# A lower bound on the energy of every unrestricted Hartree–Fock determinant with a given spin projection: 3 electrons in 3 orbitals of the cyclohexadienyl radical with its C6–H13 bond stretched to 1.25 Å

The cyclohexadienyl radical (C₆H₇, SMILES C1=C[CH]C=CC1, with its heavy atoms numbered from the left), with its C6–H13 bond stretched from 1.10 to 1.25 Å. We keep 3 electrons in 3 localized ROHF/6-31G orbitals of the doublet, and freeze the other 40. Filled in the mean field: 1 = σ(C6–H13). Half filled: 2 = p(C1) − p(C3) + p(C5). Empty: 3 = σ*(C6–H13).

H = Σ h_pq E_pq + ½ Σ (pq|rs) (E_pq E_rs − δ_qr E_ps), where E_pq = a†_p↑ a_q↑ + a†_p↓ a_q↓. It is defined by these rounded integrals, in units of 10 millihartree, with h_pq = h_qp and (pq|rs) = (qp|rs) = (rs|pq). Any others are zero.
h11 = −141, h22 = −66, h33 = −72, h12 = 4, h13 = −3, h23 = −6
(11|11) = 60, (11|22) = 22, (11|33) = 58, (22|22) = 33, (22|33) = 22, (33|33) = 60
(12|12) = 2, (13|13) = 15, (23|23) = 1
(11|12) = −6, (11|13) = 1, (11|23) = 4, (22|12) = 2, (22|13) = 2, (22|23) = −2, (33|12) = −5, (33|13) = 1, (33|23) = 4
(12|13) = 2, (12|23) = −1, (13|23) = −3

Proved bounds are rounded outwards, and the gaps between them come from the printed numbers. Means, estimates and other approximate numbers below are rounded one at a time, so a list of them can miss its exact total in the last digit, and one that shows as zero may just be small.

Let E be the lowest energy of any single determinant with two up and one down electron, whose orbitals are real combinations of these and may differ between the spins. A self-consistent field calculation finds only a stationary point. The aim is to prove how far below it the global minimum can be.

## The energy as a quadratic polynomial

A determinant is described by a density matrix γ for each spin, which is symmetric, has γ² = γ, and has the number of electrons as its trace. The mean-field determinant |2↑0⟩ has the energy −246. If δ↑ and δ↓ are the changes in γ from it, and δ is their sum, the energy changes by exactly
Σ_σ tr F_σ δ_σ + ½ Σ (pq|rs) δ_pq δ_rs − ½ Σ_σ Σ (pr|qs) δ_σpq δ_σrs.
Its Fock matrix F_σpq = h_pq + Σ (pq|rs)(γ↑ + γ↓)_rs − Σ (pr|qs) γ_σrs is
for spin up: F11 = −61, F22 = −24, F33 = 50, F12 = −2, F13 = 1
for spin down: F11 = −59, F22 = 9, F33 = 51, F23 = −2
The exchange term makes this polynomial non-convex. But we may add Σ_σ tr Λ_σ (γ_σ² − γ_σ) for any symmetric matrices Λ, as that is zero for every determinant. It adds tr Λ δ² to the quadratic part. If that makes it positive definite, completing the square gives a lower bound. We settle for the first such bound that comes within 2 millihartree of our upper bound, if one does.

## The natural multipliers

To cancel the linear terms among the filled orbitals and among the empty ones, take Λ = γ (μ − F) γ + (1 − γ)(F − μ)(1 − γ), where μ is free because the trace of δ_σ is zero. That leaves only the elements of F between filled and empty orbitals, which vanish at a stationary point. Choose μ to make the quadratic part as positive as possible:
for spin up, μ = 17: Λ11 = 78, Λ22 = 41, Λ33 = 33, Λ12 = 2
for spin down, μ = −26: Λ11 = 33, Λ22 = 35, Λ33 = 77, Λ23 = −2

Two kinds of change are most likely to make the quadratic part negative, because they move the two spins oppositely and so cost no Coulomb energy. Let Δ = F_aa − F_ii, averaged over the spins that move. Rotating a filled orbital i towards an empty one a, with δ↑_ia = −δ↓_ia = x, gives 2x² (Δ − (ii|aa) − (ia|ia)). Moving occupation, with δ↑_aa = −δ↑_ii = −δ↓_aa = δ↓_ii = x, gives 2x² (Δ − ½ (ii|ii) − ½ (aa|aa) + (ia|ia)). When only one spin can move, either kind gives x² (Δ − (ii|aa) + (ia|ia)).

| i → a | Δ | bracket for rotating | bracket for moving occupation |
| --- | --- | --- | --- |
| 1 → 2, down only | 68 | 48 | 48 |
| 1 → 3 | 110.5 | 37.5 | 65.5 |
| 2 → 3, up only | 74 | 53 | 53 |

An exact Cholesky factorization shows that the quadratic part is positive definite on traceless δ↑ and δ↓. Its lowest eigenvalue, for tr δ↑² + tr δ↓² = 1, is about 12. Completing the square on the linear terms that remain puts the polynomial's minimum at most 0.02 below −246, so E ≥ −246.02.

Going downhill numerically from 40 random starts gets only about 0.019 below the mean field, so we keep the mean-field determinant.

## What correlation adds

Let E′ be the lowest energy of any state of 3 electrons.

H is small enough to diagonalize numerically, so we use the ground state and its energy to choose a short trial state, allowing up to six configurations and 20 determinants in all. For an upper bound, mix these configurations, where |2↑0⟩ means a†_1↑ a†_1↓ a†_2↑ acting on the vacuum, and so on:
φ1 = |2↑0⟩
φ2 = |0↑2⟩
The determinant |2↑0⟩ has the energy −2·141 − 66 + 60 + 2·22 − 2 = −246. By the Slater–Condon rules, the lower triangle of ⟨φi|H + 246|φj⟩ is
φ1: 0
φ2: 15, 139
Take ψ′ = 10 φ1 − φ2. Then ⟨ψ′|H + 246|ψ′⟩ = −161 and ⟨ψ′|ψ′⟩ = 101, so E′ ≤ −246 − 161/101 ≤ −247.59.

So no such determinant comes within 1.57 of the true energy.

## Result

So −246.02 ≤ E ≤ −246.00 is proved for this Hamiltonian. No such determinant is more than 0.02 below the mean-field one.

# The same method for 6 electrons in 5 orbitals of Co(CO)₄⁻

Co(CO)₄⁻, tetrahedral at the metal. Bond lengths in Å: C6–O7 1.15. We keep 6 electrons in 5 localized RHF/6-31G orbitals, and freeze the other 78. Filled in the mean field: 1 = d(Co), 2 = d′(Co), 3 = d′′(Co). Empty: 4 = π*(C6–O7), 5 = s(Co).

H = Σ h_pq E_pq + ½ Σ (pq|rs) (E_pq E_rs − δ_qr E_ps), where E_pq = a†_p↑ a_q↑ + a†_p↓ a_q↓. It is defined by these rounded integrals, in millihartree, with h_pq = h_qp and (pq|rs) = (qp|rs) = (rs|pq). Any others are zero.
h11 = −3536, h22 = −2991, h33 = −2987, h44 = −1495, h55 = −1171, h12 = 4, h15 = 7, h25 = −2, h34 = 583
(11|11) = 792, (11|22) = 621, (11|33) = 620, (11|44) = 336, (11|55) = 305, (22|22) = 552, (22|33) = 513, (22|44) = 301, (22|55) = 292, (33|33) = 549, (33|44) = 326, (33|55) = 292, (44|44) = 510, (44|55) = 246, (55|55) = 250
(12|12) = 16, (13|13) = 16, (14|14) = 4, (15|15) = 3, (23|23) = 15, (24|24) = 4, (25|25) = 12, (34|34) = 63, (35|35) = 12, (45|45) = 6
(11|15) = −2, (11|34) = −140, (22|25) = 4, (22|34) = −103, (33|12) = −2, (33|25) = −1, (33|34) = −108, (44|12) = −9, (44|25) = −22, (44|34) = 39, (55|34) = −16
(12|25) = 1, (12|34) = −1, (13|14) = −6, (13|23) = 1, (13|24) = 1, (13|35) = 2, (13|45) = 1, (14|23) = −2, (23|24) = −5, (23|35) = −1, (23|45) = −1, (24|35) = 1, (24|45) = −1, (25|34) = −7, (35|45) = 3

Let E be the lowest energy of any single determinant with three up and three down electrons, whose orbitals are real combinations of these and may differ between the spins.

## The energy as a quadratic polynomial

The mean-field determinant |22200⟩ has the energy −10213.
Its Fock matrix F_σpq = h_pq + Σ (pq|rs)(γ↑ + γ↓)_rs − Σ (pr|qs) γ_σrs is
for both spins: F11 = −294, F22 = −202, F33 = −203, F44 = 360, F55 = 580, F12 = −1, F15 = 2, F25 = 1

## The natural multipliers

Choose μ to make the quadratic part as positive as possible:
for both spins, μ = 105: Λ11 = 399, Λ22 = 307, Λ33 = 308, Λ44 = 255, Λ55 = 475, Λ12 = 1

| i → a | Δ | bracket for rotating | bracket for moving occupation |
| --- | --- | --- | --- |
| 1 → 4 | 654 | 314 | 7 |
| 1 → 5 | 874 | 566 | 356 |
| 2 → 4 | 562 | 257 | 35 |
| 2 → 5 | 782 | 478 | 393 |
| 3 → 4 | 563 | 174 | 96.5 |
| 3 → 5 | 783 | 479 | 395.5 |

Here the quadratic part isn't positive. Its lowest eigenvalue, for tr δ↑² + tr δ↓² = 1, is about −8.5. For example, with the nonzero elements
δ↑33 = 1, δ↑44 = −1, δ↑34 = −1, δ↓33 = −1, δ↓44 = 1, δ↓34 = 1
it is −47. Either there is a lower determinant, or these multipliers are too weak to show that there isn't.

Going downhill numerically from 40 random starts finds nothing that is even a millihartree lower.

## Using the limits on the occupations

So far nothing says directly that each occupation lies between 0 and 1. The term (pp|pp) δ↑_pp δ↓_pp can then be negative even for a filled or an empty orbital, by taking one spin's occupation outside that range. But γ↑_pp γ↓_pp and (1 − γ↑_pp)(1 − γ↓_pp) are nonnegative, so we may subtract multiples of them, which cancels part of that term. Tuning for the most positive quadratic part, with a penalty on large multiples, and then rounding, subtract
147(1 − γ↑33)(1 − γ↓33) + 294 γ↑44 γ↓44

Use the same rule for Λ. Choose μ to make the quadratic part as positive as possible, and round:
for both spins, μ = 177: Λ11 = 471, Λ22 = 379, Λ33 = 380, Λ44 = 183, Λ55 = 403, Λ12 = 1

An exact Cholesky factorization shows that the quadratic part is positive definite on traceless δ↑ and δ↓. Its lowest eigenvalue, for tr δ↑² + tr δ↓² = 1, is about 41. Completing the square on the linear terms that remain puts the polynomial's minimum at most 0.1 below −10213, so E ≥ −10213.1.

## What correlation adds

Let E′ be the lowest energy of any state of 6 electrons.

H is small enough to diagonalize numerically, so we use the ground state and its energy to choose a short trial state, allowing up to six configurations and 20 determinants in all. For an upper bound, mix these configurations, where |22↑↓0⟩ means a†_1↑ a†_1↓ a†_2↑ a†_2↓ a†_3↑ a†_4↓ acting on the vacuum, and so on:
φ1 = |22200⟩
φ2 = |22020⟩
φ3 = |22↑↓0⟩ − |22↓↑0⟩
φ4 = |2↑↑↓↓⟩ − |2↑↓↑↓⟩ − |2↓↑↓↑⟩ + |2↓↓↑↑⟩
The determinant |22200⟩ has the energy −2·3536 − 2·2991 − 2·2987 + 792 + 552 + 549 + 4·621 + 4·620 + 4·513 − 2·16 − 2·16 − 2·15 = −10213. By the Slater–Condon rules, the lower triangle of ⟨φi|H + 10213|φj⟩ is
φ1: 0
φ2: 63, 1007
φ3: 0, 294, 726
φ4: −30, −26, −80, 4162
Take ψ′ = 100 φ1 − 7 φ2 + 3 φ3 + φ4. Then ⟨ψ′|H + 10213|ψ′⟩ = −46625 and ⟨ψ′|ψ′⟩ = 10071, so E′ ≤ −10213 − 46625/10071 ≤ −10217.6.

So no such determinant comes within 4.5 of the true energy.

## Result

So −10213.1 ≤ E ≤ −10213.0 is proved for this Hamiltonian. No such determinant is more than 0.1 below the mean-field one.

# The same method for 6 electrons in 5 orbitals of Co(CO)₄⁻ with its Co–C8 bond stretched to 2.35 Å

Co(CO)₄⁻, tetrahedral at the metal, with its Co–C8 bond stretched from 1.79 to 2.35 Å. Bond lengths in Å: Co–C6 1.79. We keep 6 electrons in 5 localized RHF/6-31G orbitals, and freeze the other 78. Filled in the mean field: 1 = d(Co), 2 = d′(Co), 3 = π(Co–C6). Empty: 4 = π*(Co–C6), 5 = s(Co).

H = Σ h_pq E_pq + ½ Σ (pq|rs) (E_pq E_rs − δ_qr E_ps), where E_pq = a†_p↑ a_q↑ + a†_p↓ a_q↓. It is defined by these rounded integrals, in millihartree, with h_pq = h_qp and (pq|rs) = (qp|rs) = (rs|pq). Any others are zero.
h11 = −3276, h22 = −2974, h33 = −1982, h44 = −2312, h55 = −1228, h12 = −83, h15 = 1, h25 = −30, h34 = −708
(11|11) = 820, (11|22) = 689, (11|33) = 402, (11|44) = 563, (11|55) = 322, (22|22) = 667, (22|33) = 373, (22|44) = 506, (22|55) = 313, (33|33) = 315, (33|44) = 375, (33|55) = 265, (44|44) = 528, (44|55) = 286, (55|55) = 261
(12|12) = 27, (13|13) = 8, (14|14) = 11, (15|15) = 4, (23|23) = 10, (24|24) = 14, (25|25) = 12, (34|34) = 105, (35|35) = 16, (45|45) = 7
(11|12) = 37, (11|25) = 11, (11|34) = 189, (22|12) = 31, (22|25) = 15, (22|34) = 155, (33|12) = 7, (33|15) = 2, (33|25) = −7, (33|34) = 35, (44|12) = 17, (44|15) = 3, (44|25) = −6, (44|34) = 74, (55|12) = 5, (55|25) = 1, (55|34) = 26
(12|34) = 8, (13|14) = 7, (13|23) = −1, (13|24) = 1, (13|35) = 5, (13|45) = −2, (14|23) = 2, (14|24) = 3, (15|25) = −1, (15|34) = −1, (23|24) = 9, (23|35) = −6, (23|45) = 1, (24|35) = −1, (24|45) = −1, (25|34) = 11, (35|45) = −2

Let E be the lowest energy of any single determinant with three up and three down electrons, whose orbitals are real combinations of these and may differ between the spins.

## The energy as a quadratic polynomial

The mean-field determinant |22200⟩ has the energy −8896.
Its Fock matrix F_σpq = h_pq + Σ (pq|rs)(γ↑ + γ↓)_rs − Σ (pr|qs) γ_σrs is
for both spins: F11 = −309, F22 = −220, F33 = −135, F44 = 446, F55 = 540, F25 = −1, F34 = −1

## The natural multipliers

Choose μ to make the quadratic part as positive as possible:
for both spins, μ = 154: Λ11 = 463, Λ22 = 374, Λ33 = 289, Λ44 = 292, Λ55 = 386

| i → a | Δ | bracket for rotating | bracket for moving occupation |
| --- | --- | --- | --- |
| 1 → 4 | 755 | 181 | 92 |
| 1 → 5 | 849 | 523 | 312.5 |
| 2 → 4 | 666 | 146 | 82.5 |
| 2 → 5 | 760 | 435 | 308 |
| 3 → 4 | 581 | 101 | 264.5 |
| 3 → 5 | 675 | 394 | 403 |

Here the quadratic part isn't positive. Its lowest eigenvalue, for tr δ↑² + tr δ↓² = 1, is about −4.6. For example, with the nonzero elements
δ↑11 = −2, δ↑22 = −2, δ↑33 = 1, δ↑44 = 3, δ↑12 = −1, δ↑34 = 2, δ↓11 = 2, δ↓22 = 2, δ↓33 = −1, δ↓44 = −3, δ↓12 = 1, δ↓34 = −2
it is −197. Either there is a lower determinant, or these multipliers are too weak to show that there isn't.

Going downhill numerically from 40 random starts finds nothing that is even a millihartree lower.

## Using the limits on the occupations

Tuning for the most positive quadratic part, with a penalty on large multiples, and then rounding, subtract
4(1 − γ↑11)(1 − γ↓11) + 27(1 − γ↑22)(1 − γ↓22) + 112 γ↑44 γ↓44

Use the same rule for Λ. Choose μ to make the quadratic part as positive as possible, and round:
for both spins, μ = 171: Λ11 = 480, Λ22 = 391, Λ33 = 306, Λ44 = 275, Λ55 = 369

An exact Cholesky factorization shows that the quadratic part is positive definite on traceless δ↑ and δ↓. Its lowest eigenvalue, for tr δ↑² + tr δ↓² = 1, is about 13. Completing the square on the linear terms that remain puts the polynomial's minimum at most 0.1 below −8896, so E ≥ −8896.1.

## What correlation adds

Let E′ be the lowest energy of any state of 6 electrons.

H is small enough to diagonalize numerically, so we use the ground state and its energy to choose a short trial state, allowing up to six configurations and 20 determinants in all. For an upper bound, mix these configurations, where |22200⟩ means a†_1↑ a†_1↓ a†_2↑ a†_2↓ a†_3↑ a†_3↓ acting on the vacuum, and so on:
φ1 = |22200⟩
φ2 = |22020⟩
The determinant |22200⟩ has the energy −2·3276 − 2·2974 − 2·1982 + 820 + 667 + 315 + 4·689 + 4·402 + 4·373 − 2·27 − 2·8 − 2·10 = −8896. By the Slater–Condon rules, the lower triangle of ⟨φi|H + 8896|φj⟩ is
φ1: 0
φ2: 105, 715
Take ψ′ = 20 φ1 − 3 φ2. Then ⟨ψ′|H + 8896|ψ′⟩ = −6165 and ⟨ψ′|ψ′⟩ = 409, so E′ ≤ −8896 − 6165/409 ≤ −8911.0.

So no such determinant comes within 14.9 of the true energy.

## Result

So −8896.1 ≤ E ≤ −8896.0 is proved for this Hamiltonian. No such determinant is more than 0.1 below the mean-field one.

# The same method for 6 electrons in 5 orbitals of Co(CO)₄⁻ with its Co–C8 bond stretched to 2.80 Å

Co(CO)₄⁻, tetrahedral at the metal, with its Co–C8 bond stretched from 1.79 to 2.80 Å. Bond lengths in Å: Co–C6 1.79. We keep 6 electrons in 5 localized RHF/6-31G orbitals, and freeze the other 78. Filled in the mean field: 1 = d(Co), 2 = d′(Co), 3 = π(Co–C6). Empty: 4 = π*(Co–C6), 5 = s(Co).

H = Σ h_pq E_pq + ½ Σ (pq|rs) (E_pq E_rs − δ_qr E_ps), where E_pq = a†_p↑ a_q↑ + a†_p↓ a_q↓. It is defined by these rounded integrals, in millihartree, with h_pq = h_qp and (pq|rs) = (qp|rs) = (rs|pq). Any others are zero.
h11 = −3238, h22 = −2953, h33 = −1981, h44 = −2420, h55 = −1295, h12 = −101, h15 = 3, h25 = −58, h34 = −724
(11|11) = 812, (11|22) = 686, (11|33) = 399, (11|44) = 591, (11|55) = 330, (22|22) = 663, (22|33) = 372, (22|44) = 532, (22|55) = 321, (33|33) = 326, (33|44) = 388, (33|55) = 267, (44|44) = 552, (44|55) = 297, (55|55) = 267
(12|12) = 28, (13|13) = 9, (14|14) = 13, (15|15) = 5, (23|23) = 10, (24|24) = 15, (25|25) = 13, (34|34) = 111, (35|35) = 15, (45|45) = 7
(11|12) = 45, (11|25) = 20, (11|34) = 194, (22|12) = 37, (22|15) = −1, (22|25) = 23, (22|34) = 161, (33|12) = 9, (33|15) = 2, (33|25) = −6, (33|34) = 31, (44|12) = 23, (44|15) = 2, (44|25) = 2, (44|34) = 97, (55|12) = 7, (55|25) = 3, (55|34) = 30
(12|25) = 1, (12|34) = 11, (13|14) = 8, (13|23) = −2, (13|24) = 2, (13|35) = 4, (13|45) = −2, (14|23) = 3, (14|24) = 4, (15|34) = −1, (23|24) = 9, (23|35) = −6, (23|45) = 2, (24|45) = −1, (25|34) = 14, (35|45) = −1

Let E be the lowest energy of any single determinant with three up and three down electrons, whose orbitals are real combinations of these and may differ between the spins.

## The energy as a quadratic polynomial

The mean-field determinant |22200⟩ has the energy −8809.
Its Fock matrix F_σpq = h_pq + Σ (pq|rs)(γ↑ + γ↓)_rs − Σ (pr|qs) γ_σrs is
for both spins: F11 = −293, F22 = −212, F33 = −132, F44 = 463, F55 = 508, F12 = 1, F25 = −1

## The natural multipliers

Choose μ to make the quadratic part as positive as possible:
for both spins, μ = 156: Λ11 = 449, Λ22 = 368, Λ33 = 288, Λ44 = 307, Λ55 = 352, Λ12 = −1

| i → a | Δ | bracket for rotating | bracket for moving occupation |
| --- | --- | --- | --- |
| 1 → 4 | 756 | 152 | 87 |
| 1 → 5 | 801 | 466 | 266.5 |
| 2 → 4 | 675 | 128 | 82.5 |
| 2 → 5 | 720 | 386 | 268 |
| 3 → 4 | 595 | 96 | 267 |
| 3 → 5 | 640 | 358 | 358.5 |

Here the quadratic part isn't positive. Its lowest eigenvalue, for tr δ↑² + tr δ↓² = 1, is about −19. For example, with the nonzero elements
δ↑11 = −1, δ↑22 = −1, δ↑33 = 1, δ↑44 = 2, δ↑55 = −1, δ↑12 = −1, δ↑34 = 2, δ↓11 = 1, δ↓22 = 1, δ↓33 = −1, δ↓44 = −2, δ↓55 = 1, δ↓12 = 1, δ↓34 = −2
it is −204. Either there is a lower determinant, or these multipliers are too weak to show that there isn't.

Going downhill numerically from 40 random starts finds nothing that is even a millihartree lower.

## Using the limits on the occupations

Tuning for the most positive quadratic part, with a penalty on large multiples, and then rounding, subtract
128 γ↑44 γ↓44

With the same rule for Λ about this determinant, the best choice is μ = 186 for both spins.

The quadratic part's lowest eigenvalue is then about −0.55, which isn't enough.

## Tuning all the multipliers

Large enough multipliers always make the quadratic part positive, but they leave a linear term, and completing the square then costs something. Tuning all the multipliers numerically for the best bound, with a safety margin so that the quadratic part stays positive when they are rounded, gives
for both spins: Λ11 = 479, Λ22 = 398, Λ33 = 318, Λ44 = 277, Λ55 = 322, Λ12 = −1, Λ34 = 5
and, in place of any earlier ones, the nonnegative products to subtract are 125 γ↑44 γ↓44.

An exact Cholesky factorization shows that the quadratic part is positive definite on traceless δ↑ and δ↓. Its lowest eigenvalue, for tr δ↑² + tr δ↓² = 1, is about 1.7. Completing the square on the linear terms that remain puts the polynomial's minimum at most 0.1 below −8809, so E ≥ −8809.1.

## What correlation adds

Let E′ be the lowest energy of any state of 6 electrons.

H is small enough to diagonalize numerically, so we use the ground state and its energy to choose a short trial state, allowing up to six configurations and 20 determinants in all. For an upper bound, mix these configurations, where |2↑↑↓↓⟩ means a†_1↑ a†_1↓ a†_2↑ a†_3↑ a†_4↓ a†_5↓ acting on the vacuum, and so on:
φ1 = |22200⟩
φ2 = |22020⟩
φ3 = |2↑↑↓↓⟩ − |2↑↓↑↓⟩ − |2↓↑↓↑⟩ + |2↓↓↑↑⟩
The determinant |22200⟩ has the energy −2·3238 − 2·2953 − 2·1981 + 812 + 663 + 326 + 4·686 + 4·399 + 4·372 − 2·28 − 2·9 − 2·10 = −8809. By the Slater–Condon rules, the lower triangle of ⟨φi|H + 8809|φj⟩ is
φ1: 0
φ2: 111, 738
φ3: 56, 52, 2922
Take ψ′ = 50 φ1 − 7 φ2 − φ3. Then ⟨ψ′|H + 8809|ψ′⟩ = −43488 and ⟨ψ′|ψ′⟩ = 2553, so E′ ≤ −8809 − 43488/2553 ≤ −8826.0.

So no such determinant comes within 16.9 of the true energy.

## Result

So −8809.1 ≤ E ≤ −8809.0 is proved for this Hamiltonian. No such determinant is more than 0.1 below the mean-field one.

# The same method for 5 electrons in 5 orbitals of CN²⁺ at 2.70 Å

CN²⁺, with its nuclei 2.70 Å apart along z. We keep 5 electrons in 5 localized ROHF/cc-pVTZ orbitals of the quartet, and freeze the other 6. Filled in the mean field: 1 = s(N). Half filled: 2 = pz(C), 3 = px(N), 4 = py(N). Empty: 5 = pz(N).

H = Σ h_pq E_pq + ½ Σ (pq|rs) (E_pq E_rs − δ_qr E_ps), where E_pq = a†_p↑ a_q↑ + a†_p↓ a_q↓. It is defined by these rounded integrals, in millihartree, with h_pq = h_qp and (pq|rs) = (qp|rs) = (rs|pq). Any others are zero.
h11 = −3872, h22 = −1945, h33 = −3456, h44 = −3456, h55 = −3356, h12 = 51, h15 = 48, h25 = 222
(11|11) = 723, (11|22) = 211, (11|33) = 727, (11|44) = 727, (11|55) = 693, (22|22) = 649, (22|33) = 206, (22|44) = 206, (22|55) = 227, (33|33) = 790, (33|44) = 709, (33|55) = 675, (44|44) = 790, (44|55) = 675, (55|55) = 716
(12|12) = 4, (13|13) = 149, (14|14) = 149, (15|15) = 140, (23|23) = 1, (24|24) = 1, (25|25) = 20, (34|34) = 41, (35|35) = 38, (45|45) = 38
(11|12) = −21, (11|15) = −10, (11|25) = −64, (22|12) = 16, (22|15) = −27, (22|25) = 66, (33|12) = −23, (33|15) = −4, (33|25) = −62, (44|12) = −23, (44|15) = −4, (44|25) = −62, (55|12) = −19, (55|15) = 2, (55|25) = −65
(12|15) = −19, (12|25) = 5, (13|23) = −8, (14|24) = −8, (15|25) = −7, (23|35) = −5, (24|45) = −5

Let E be the lowest energy of any single determinant with four up and one down electron, whose orbitals are real combinations of these and may differ between the spins.

## The energy as a quadratic polynomial

The mean-field determinant |2↑↑↑0⟩ has the energy −11772.
Its Fock matrix F_σpq = h_pq + Σ (pq|rs)(γ↑ + γ↓)_rs − Σ (pr|qs) γ_σrs is
for spin up: F11 = −1786, F22 = −1117, F33 = −1278, F44 = −1278, F55 = −629, F15 = −2, F25 = −1
for spin down: F11 = −1484, F22 = −466, F33 = −446, F44 = −446, F55 = −533, F15 = 3, F25 = 55

## The natural multipliers

Choose μ to make the quadratic part as positive as possible:
for spin up, μ = −944: Λ11 = 842, Λ22 = 173, Λ33 = 334, Λ44 = 334, Λ55 = 315
for spin down, μ = −1238: Λ11 = 246, Λ22 = 772, Λ33 = 792, Λ44 = 792, Λ55 = 705, Λ25 = 55

| i → a | Δ | bracket for rotating | bracket for moving occupation |
| --- | --- | --- | --- |
| 1 → 2, down only | 1018 | 811 | 811 |
| 1 → 3, down only | 1038 | 460 | 460 |
| 1 → 4, down only | 1038 | 460 | 460 |
| 1 → 5 | 1054 | 221 | 474.5 |
| 2 → 5, up only | 488 | 281 | 281 |
| 3 → 5, up only | 649 | 12 | 12 |
| 4 → 5, up only | 649 | 12 | 12 |

Here the quadratic part isn't positive. Its lowest eigenvalue, for tr δ↑² + tr δ↓² = 1, is about −4.2. For example, with the nonzero elements
δ↑22 = 3, δ↑33 = 5, δ↑44 = 5, δ↑55 = −13, δ↑25 = 3, δ↓11 = 2, δ↓22 = −2, δ↓33 = −1, δ↓44 = −1, δ↓55 = 2
it is −122. Either there is a lower determinant, or these multipliers are too weak to show that there isn't.

Going downhill numerically from 40 random starts finds nothing that is even a millihartree lower.

## Using the limits on the occupations

Tuning for the most positive quadratic part, with a penalty on large multiples, and then rounding, subtract
36 γ↑55 γ↓55

With the same rule for Λ about this determinant, the best choice is μ = −943 for spin up and μ = −1211 for spin down.

The quadratic part's lowest eigenvalue is then about −3.3, which isn't enough.

## Tuning all the multipliers

Tuning all the multipliers numerically for the best bound, with a safety margin so that the quadratic part stays positive when they are rounded, gives
for spin up: Λ11 = 848, Λ22 = 192, Λ33 = 341, Λ44 = 341, Λ55 = 308, Λ25 = −45
for spin down: Λ11 = 273, Λ22 = 728, Λ33 = 765, Λ44 = 765, Λ55 = 678, Λ15 = 13, Λ25 = 53
and, in place of any earlier ones, the nonnegative products to subtract are 124(1 − γ↑11)(1 − γ↓11) + 19 γ↑55 γ↓55.

An exact Cholesky factorization shows that the quadratic part is positive definite on traceless δ↑ and δ↓. Its lowest eigenvalue, for tr δ↑² + tr δ↓² = 1, is about 1.5. Completing the square on the linear terms that remain puts the polynomial's minimum at most 0.3 below −11772, so E ≥ −11772.3.

## What correlation adds

Let E′ be the lowest energy of any state of 5 electrons.

H is small enough to diagonalize numerically, so we use the ground state and its energy to choose a short trial state, allowing up to six configurations and 20 determinants in all. For an upper bound, mix these configurations, where |2↑↑↑0⟩ means a†_1↑ a†_1↓ a†_2↑ a†_3↑ a†_4↑ acting on the vacuum, and so on:
φ1 = |2↑↑↑0⟩
φ2 = |0↑↑↑2⟩
The determinant |2↑↑↑0⟩ has the energy −2·3872 − 1945 − 3456 − 3456 + 723 + 2·211 + 2·727 + 2·727 + 206 + 206 + 709 − 4 − 149 − 149 − 1 − 1 − 41 = −11772. By the Slater–Condon rules, the lower triangle of ⟨φi|H + 11772|φj⟩ is
φ1: 0
φ2: 140, 1055
Take ψ′ = 20 φ1 − 3 φ2. Then ⟨ψ′|H + 11772|ψ′⟩ = −7305 and ⟨ψ′|ψ′⟩ = 409, so E′ ≤ −11772 − 7305/409 ≤ −11789.8.

So no such determinant comes within 17.5 of the true energy.

## Result

So −11772.3 ≤ E ≤ −11772.0 is proved for this Hamiltonian. No such determinant is more than 0.3 below the mean-field one.